Vibrational levels v = 0 to 4 of ⁷²Ge⁷⁹Br

The ²Π state of ⁷²Ge⁷⁹Br, not rotating and with electron spin ignored, is modelled in cm⁻¹ on the whole line by

H = −0.8781 d²/dx² + V, V = 25970y² + 700y³ + 1800y⁴ + 1400y⁵ + 500y⁶, y = 1 − e⁻ˣ < 1.

Here x = 1.4(r − 2.331) for a bond length r in Å, and the reduced mass 37.629 u gives the kinetic coefficient K = 0.8781. V was fitted to CCSD(T)/def2-TZVPP energies from 2.14 to 2.66 Å (rms error 0.2 cm⁻¹ about its unrounded minimum) and made to keep a single well outside that range; the rounded numbers define H.

Enclose the eigenvalues E₀ < … < E₄. Could a single Morse curve have these 5 levels? All claims are about this model, not about experiment.

Bounds, including derived ones and any figure marked "at least", are rounded outwards (lower ones down, upper ones up). Unless stated otherwise, widths and differences come from the printed numbers.

A lower bound on E₄ from a trial function needs one on E₅ first. The Morse curve M = 25980(y + 0.0006)² − 3 lies under V, since V − M ≈ 2.991 − 31.18y − 10y² + 700y³ + 1800y⁴ + 1400y⁵ + 500y⁶ is never negative for y ≤ 1 (Sturm's theorem). Its levels, 302.261(v + ½) − 0.8781(v + ½)² − 3, are lower bounds by the min–max principle: E₀ ≥ 147.9, E₁ ≥ 448.4, E₂ ≥ 747.1, E₃ ≥ 1044.1, E₄ ≥ 1339.3 and E₅ ≥ 1632.8.

As trial functions take φ_v = exp(−(171.88 − v)x − 172.3e⁻ˣ) L_v^(343.76 − 2v)(344.6e⁻ˣ), with L a Laguerre polynomial. They are the eigenfunctions of a Morse curve close to 26068(y + 0.000464)², and their mean energies ε and variances σ² are rational. Kato's inequalities, ε − σ²/(β − ε) ≤ E_v ≤ ε + σ²/(ε − α) for E_(v−1) ≤ α < ε < β ≤ E_(v+1), pass each level's best bound so far to its neighbour. Going down, the first step is 1343.93171 − 5.0522/(1632.8 − 1343.93171) for E₄. Going up from E₀ ≤ 150.8457, the first step is 451.36025 + 2.237/300.51455 for E₁.

v | ε | σ² | lower | upper
0 | 150.84567 | 1.106 | 150.8419 | 150.8457
1 | 451.36025 | 2.237 | 451.3527 | 451.3677
2 | 750.37686 | 2.076 | 750.3698 | 750.3839
3 | 1047.89941 | 2.285 | 1047.8916 | 1047.9071
4 | 1343.93171 | 5.0522 | 1343.9142 | 1343.9488

Lehmann's method uses all functions at once: if (H − λ)(H − 1632.8) is negative on a j-dimensional space, at least j levels lie between λ and 1632.8, and as at most 5 lie below that, E_(5−j) > λ. Take exp(−(167.88 + k)x − 172.3e⁻ˣ) for k = 0, …, N − 1, which span φ₀ to φ₄ at N = 5. With Ritz values from above, the widths, in parts per million of the fundamental (300.5 cm⁻¹), are as follows. The first row is the table above, and the others are taken before rounding. Only the first row's time includes optimizing the exponents.

functions | E₀ | E₁ | E₂ | E₃ | E₄ | time
one each | 13 | 50 | 47 | 52 | 120 | 500 ms
N = 5 | <0.001 | 0.0097 | 3.6 | 11 | 53 | 7 ms
N = 9 | <0.001 | <0.001 | <0.001 | <0.001 | 0.46 | 9 ms
N = 13 | <0.001 | <0.001 | <0.001 | <0.001 | <0.001 | 10 ms

For v = 2, ε is provably below E_v (by 0.00095), so the mean alone would have been a false upper bound. The best of these enclosures for ⁷²Ge⁷⁹Br, rounded outwards, are:

v | E_v | E_v − 2E_(v−1) + E_(v−2)
0 | [150.84226, 150.84227] | –
1 | [451.36018, 451.36019] | –
2 | [750.37781, 750.37782] | [−1.50031, −1.50027]
3 | [1047.89816, 1047.89817] | [−1.49730, −1.49726]
4 | [1343.92409, 1343.92410] | [−1.49444, −1.49440]

A Morse spectrum has equal second differences, so these levels are not one. Extrapolating it from the lowest three gives 6E₂ − 8E₁ + 3E₀ for v = 4. That lies in [1343.91212, 1343.91229], and is too low by at least 0.011 cm⁻¹.

Gaps and ratios use the printed bounds unless stated. Intermediate decimals and uncertified values are each rounded from full precision.